Frustrating spins 1/2 and 5/2 on an 8-site fragment of the triangular lattice

Sites 1, 2, 4, 5, 7, 8 have spin s = 1/2; sites 3, 6 have spin s = 5/2. H = Σ J Sᵢ·Sⱼ over 9 bonds:
J = 2 on 1–2
J = 1 on 2–3, 3–4, 4–6, 5–6, 6–7, 6–8
J = x on 4–5, 7–8
As x rises from 0, bound the first point x* at which the ground state's total spin changes.

Bounds are rounded outwards (lower ones down, upper ones up), and the intercepts and slopes of the states' lines are rounded up. Percentages come from the printed bounds.

Write H = A + xB. For x ≤ 0, Lieb–Mattis applies to the sublattices {1,3,6} and {2,4,5,7,8}, of spins 1/2 + 2×5/2 = 11/2 and 5×1/2 = 5/2, so S = 3. Let E be the lowest energy with S = 3, and F that of the other 8 sectors. Certified diagonalization (<0.1 s) gives, at x = 0:
S | multiplets | energy ≥ | slope ⟨B⟩ ≤
0 | 20 | −7.740 | 0.350
1 | 50 | −8.965 | 0.370
2 | 62 | −9.814 | 0.436
3 | 63 | −10.477 | 0.468
4 | 57 | −8.603 | 0.399
5 | 42 | −5.766 | 0.332
6 | 22 | −1.930 | 0.277
The 2 sectors left out have energy ≥ 2.224.

Split B into solvable pieces:
  S₄·S₅ ≥ −(1/2)×(1/2 + 1) = −0.75
  S₇·S₈ ≥ −(1/2)×(1/2 + 1) = −0.75
So B ≥ −0.75 − 0.75 = −1.5. By Weyl, F ≥ −9.814 − 1.5x while E's state at x = 0 gives E ≤ −10.476 + 0.468x, so x* ≥ 0.662/1.968 ≥ 0.336.

E and F are concave, so they lie above their chords and below their states' lines ⟨A⟩ + x⟨B⟩. The spin holds while one of E's lines is under F's chords, and has changed once one of F's lines is under E's chords. A coarse scan first finds the spin changed at x = 5, so start there.
x = 5: E ≥ −10.609 with line −4.336 − 1.254x, and F ≥ −10.638 (S = 4) with line −4.705 − 1.186x.
  −10.476 + 0.468x minus F's chord is −0.662 at 0 and 2.502 at 5, so x* ≥ 5×0.662/3.164 ≥ 1.04.
  −4.705 − 1.186x minus E's chord is 5.772 at 0 and −0.026 at 5, so x* ≤ 5×5.772/5.798 ≤ 4.98.
x = 3: E ≥ −9.229 with line −10.125 + 0.3x, and F ≥ −8.835 (S = 2) with line −9.17 + 0.113x.
  [0, 3] is safe: at worst, where two of E's lines meet at 0.351/0.168, −9.498 < −9.133.
  −10.125 + 0.3x minus F's chord is −0.39 at 3 and 2.013 at 5, so x* ≥ 3 + 2×0.39/2.403 ≥ 3.32.
  −4.705 − 1.186x minus E's chord is 0.966 at 3 and −0.026 at 5, so x* ≤ 3 + 2×0.966/0.992 ≤ 4.95.
x = 4: E ≥ −9.447 with line −5.234 − 1.053x, and F ≥ −9.592 (S = 4) with line −6.014 − 0.894x.
  −10.125 + 0.3x minus F's chord is −0.39 at 3 and 0.667 at 4, so x* ≥ 3 + 1×0.39/1.057 ≥ 3.36.
  −6.014 − 0.894x minus E's chord is 0.533 at 3 and −0.143 at 4, so x* ≤ 3 + 1×0.533/0.676 ≤ 3.79.
x = 3.5: E ≥ −9.103 with line −9.795 + 0.198x, and F ≥ −9.179 (S = 4) with line −6.505 − 0.763x.
  −9.795 + 0.198x minus F's chord is −0.366 at 3 and 0.077 at 3.5, so x* ≥ 3 + 0.5×0.366/0.443 ≥ 3.413.
  −6.505 − 0.763x minus E's chord is 0.435 at 3 and −0.0725 at 3.5, so x* ≤ 3 + 0.5×0.435/0.5075 ≤ 3.429.
x = 3.42: E ≥ −9.119 with line −9.8606 + 0.2169x, and F ≥ −9.1182 (S = 4) with line −6.5648 − 0.7465x.
  [3, 3.42] is safe: at worst, at 3.42, −9.1188 < −9.1182.
  −9.8606 + 0.2169x minus F's chord is −0.000602 at 3.42 and 0.07755 at 3.5, so x* ≥ 3.42 + 0.08×0.000602/0.078152 ≥ 3.4206.
  −6.5648 − 0.7465x minus E's chord is 0.00117 at 3.42 and −0.07455 at 3.5, so x* ≤ 3.42 + 0.08×0.00117/0.07572 ≤ 3.4213.

So 3.4206 ≤ x* ≤ 3.4213. The width is 0.020% of the lower end, and Weyl's bound reached 9.8% of that end. To first order in x, S = 1 would cross at (−8.965 + 10.477)/(0.468 − 0.37) ≈ 15.4. Classical spins start to cant near 2.50. Further diagonalization finds a ground state with S = 4 at x = 3.43 and 5; S = 2 at x = 10.